Moment bounds for two spin-1 ions joined by a ligand at 80°

The cluster has six orbitals and eight electrons, with model parameters in eV:
- ions A and B: orbitals d₁ and d₂ at ε = −10; U = 8, J = 1
- ligand L: orbitals x and y at ε = −6; U = 3, J = 0.6
Each atom has Σ εᵢnᵢ + U Σ nᵢ↑nᵢ↓, plus Kanamori's (U − 5J/2)nᵢnⱼ − 2J Sᵢ·Sⱼ + J(c†ᵢ↑c†ᵢ↓cⱼ↓cⱼ↑ + h.c.) for each pair of its orbitals. The hopping −t Σσ (c†ᵢσ cⱼσ + h.c.) has t = 0.51 for A(d₁)–L(x); t = −0.51 for B(d₁)–L(x); t = 0.61 for A(d₁)–L(y) and B(d₁)–L(y).

E(S) is this finite model's lowest energy with total spin S, measured from −42 eV, the rounded minimum without hopping. Do high-degree operators on single atoms or bilinears between atoms give the better lower bound?

Bounds are rounded outwards (lower ones down, upper ones up). Gaps and percentages come from the printed numbers, and those marked ≤ are rounded up.

Writing n(s) for n electrons with spin s, the interacting atoms have these lowest energies at and near their fillings:
- A and B: 1(1/2) at −10; 2(0) at −13; 2(1) at −15; 3(1/2) at −11
- L: 2(0) at −9.6; 2(1) at −10.8; 3(1/2) at −12; 4(0) at −12

Without hopping, a lowest state has 2(1) on A, 4(0) on L and 2(1) on B, at −15 − 12 − 15. With it, numerical eigenvectors give E(0) ≤ −0.30278, E(1) ≤ −0.30282 and E(2) ≤ −0.30292. For certified lower bounds we minimize ⟨H⟩ over symmetric moments that make ⟨X†Y⟩ positive semidefinite for X and Y in one list for the whole cluster, in a state annihilated by Σnᵢ − 8, by the total Sᶻ − S and S⁺, and by operators that lead to an impossible sector. The list always has 1, c, c† and the bilinears within each atom.

One route adds the bilinears between atoms, which gives the D, Q and G conditions. The other makes each interacting atom's density matrix positive, and adds the spin-½ parts of its cubic operators c†cc and quintic ones c†c†ccc, with adjoints, in which just one orbital, a hopping one, appears an odd number of times. For example, with A's orbitals numbered in order, the commutator of c₁↑ with that atom's energy is −10c₁↑ + 8n₁↓c₁↑ + 5n₂↑c₁↑ + 6n₂↓c₁↑ − S⁻₂c₁↓ + c†₁↓c₂↓c₂↑. Spin dressing adds Sᶻc↑ + S⁻c↓, with an ion's spin and another atom's hopping electron.

constraints | moments for each S | seconds | E(0) ≥ | E(1) ≥ | E(2) ≥ | gap/|E(1)|
atomic density matrices | 87, 173, 173 | 0.3 | −0.3672 | −0.3437 | −0.3042 | 13%
those + cubic | 207, 413, 413 | 0.9 | −0.3123 | −0.3099 | −0.30293 | 2.3%
those + cubic + quintic | 487, 973, 973 | 4.9 | −0.3115 | −0.3096 | −0.30293 | 2.2%
DQG | 153, 354, 354 | 0.6 | −0.30291 | −0.30284 | −0.30293 | ≤0.01%
DQG + atomic density matrices | 163, 371, 371 | 1.4 | −0.30291 | −0.30284 | −0.30293 | ≤0.01%
both routes | 523, 1091, 1091 | 7.1 | −0.30288 | −0.30284 | −0.30293 | ≤0.01%
both + spin dressing | 636, 1343, 1343 | 14 | −0.30280 | −0.30284 | −0.30293 | ≤0.01%

For the triplet, which hopping takes down to −0.303 eV, DQG ends within 0.02 meV, while the atomic route leaves 6.78 meV. These are some uncertified optimal moments for S = 1, each rounded on its own, where a hop is Σσ (c†c + h.c.).

mean of | first row | with cubic | DQG | last row | trial state, symmetrized
electrons in A(d₁) | 1.000 | 1.021 | 1.035 | 1.035 | 1.035
electrons in A(d₂) | 1.043 | 1.016 | 1.000 | 1.000 | 1.000
electrons in L(x) | 1.984 | 1.970 | 1.972 | 1.972 | 1.972
electrons in L(y) | 1.931 | 1.956 | 1.959 | 1.959 | 1.959
electrons in B(d₁) | 1.000 | 1.021 | 1.035 | 1.035 | 1.035
electrons in B(d₂) | 1.043 | 1.016 | 1.000 | 1.000 | 1.000
spin squared on A | 1.946 | 1.953 | 1.957 | 1.957 | 1.957
spin squared on B | 1.946 | 1.953 | 1.957 | 1.957 | 1.957
hop A(d₁)–L(x) | 0.129 | 0.240 | 0.233 | 0.233 | 0.233
hop A(d₁)–L(y) | 0.455 | 0.297 | 0.282 | 0.282 | 0.282
hop L(x)–B(d₁) | −0.129 | −0.240 | −0.233 | −0.233 | −0.233
hop L(y)–B(d₁) | 0.455 | 0.297 | 0.282 | 0.282 | 0.282
spin product of A and B | −0.949 | −0.960 | −0.966 | −0.966 | −0.966

Scaling every hopping changes the comparison as follows, leaving out S = 2 (within 1 meV throughout).

S | factor | E(S) ≤ | with cubic | gap | DQG | gap
0 | 0.25 | −0.019699 | −0.019742 | 0.22% | −0.019702 | ≤0.02%
0 | 0.5 | −0.078130 | −0.07880 | 0.86% | −0.078141 | ≤0.02%
0 | 2 | −1.0945 | −1.199 | 9.5% | −1.0957 | 0.11%
0 | 4 | −3.4523 | −4.122 | 19% | −3.4680 | 0.45%
1 | 0.25 | −0.019699 | −0.019733 | 0.17% | −0.019701 | ≤0.02%
1 | 0.5 | −0.078134 | −0.07864 | 0.65% | −0.078136 | ≤0.01%
1 | 2 | −1.09480 | −1.1696 | 6.8% | −1.09490 | ≤0.01%
1 | 4 | −3.4484 | −3.993 | 16% | −3.4506 | 0.064%